Relaxation rate of a birth–death process with stimulated and spontaneous emission

A count n = 0, 1, 2, … rises by one at rate b(n) = 12n/(n + 4) + 6(n + 1) (saturating self-activation + stimulated and spontaneous emission) and falls by one at rate d(n) = 0.1n(n − 1)(n − 2) + 0.25n(n + 4) (three-body loss + recombination with an excess partner). Bound the generator's gap Δ, with no cut-off on n.

Bounds are rounded outwards (lower ones down, upper ones up), and the constant B in Hardy's inequality is rounded up. Percentages come from the printed bounds.

For any observable f, the differences f(n+1) − f(n) decay under a tridiagonal matrix whose row n is −d(n), a(n) = b(n) + d(n+1), −b(n+1). Constants drop out, so its lowest level is Δ. A positive trial vector with successive ratios v(n) gives Chen's Barta-type bound Δ ≥ inf κ(n), κ = a(n) − d(n)/v(n−1) − b(n+1)v(n).
With v = 1, κ = (6n⁴ + 58n³ + 61n² − 775n − 2860)/[20(n + 4)(n + 5)], and runs −7.15, −5.85, −4.29, −2.31, 11/60, 193/60, …. Its least value is at n = 0, and gives no bound.

From π(n+1)/π(n) = b(n)/d(n+1), the equilibrium π runs 0.00019, 0.00092, 0.0044, 0.017, 0.047, 0.097, 0.153, 0.187, 0.181, 0.141, 0.090, 0.048, 0.021, 0.0082, 0.0027, …, with median 7. Hardy's inequality gives Δ ≥ 1/(4B), where B is the largest product of a tail's probability and the resistance Σ1/(πb) between it and the median. From the unrounded π, the largest on each side are 0.0001916 × 958.9 for n ≤ 0 and 0.3123 × 0.1849 for n ≥ 9. So Δ ≥ 1/(4 × 0.184) ≥ 1.35.

To force κ ≥ x, take p(n) = b(n+1)v(n) from the pivots p(n) = a(n) − x − b(n)d(n)/p(n−1):
n | b | d | a | p at x = 4.9, rounded down | at 5.1, up
0 | 6 | 0 | 7.25 | 2.35 | 2.15
1 | 14.4 | 1.25 | 17.4 | 4.84 | 3.93
2 | 22 | 3 | 27.85 | 9.31 | 5.96
3 | 204/7 | 5.85 | 1384/35 | 16.3 | 5.84
4 | 36 | 10.4 | 53.25 | 25.3 | −15.9
5 | 128/3 | 17.25 | 209/3 | 35.6 | –
6 | 49.2 | 27 | 89.45 | 47.2 | –
7 | 612/11 | 40.25 | 6228/55 | 60.8 | –
8 | 62 | 57.6 | 141.65 | 78 | –
9 | 888/13 | 79.65 | 2279/13 | – | –
As p(8) ≥ b(9), continue with v = 1. Then κ(9 + j) − 4.9 ≥ (6j⁴ + 274j³ + 4445j² + 29267j + 58918)/[20(j + 13)(j + 14)] ≥ 0, so Δ ≥ 4.9. The pivot −15.9 shows that a finite block has a level at or below 5.1, so Δ ≤ 5.1.

The same two tests, with x optimized:
pivots kept | tail v | Δ ≥ | Δ ≤ | width over the best upper bound | seconds
2 | 1 | none | 5.72 | – | 0.1
4 | 1 | none | 5.15 | – | 0.1
6 | 1 | 1.62 | 5.048 | 69% | 0.1
9 | 1 | 4.977 | 5.0111 | 0.68% | 0.1
11 | 1 | 4.9999 | 5.0040 | 0.082% | 0.1
13 | 1 | 5.00170 | 5.00212 | 0.0084% | 0.1
15 | 1 | 5.00183 | 5.00187 | <0.001% | 0.1

So 5.00183 ≤ Δ ≤ 5.00187, a width of under 0.001% of the upper bound. Hardy reaches 27% of that bound. The test function n has ⟨b⟩/Var n ≈ 58.8/4.46, about 2.64 times that bound (uncertified).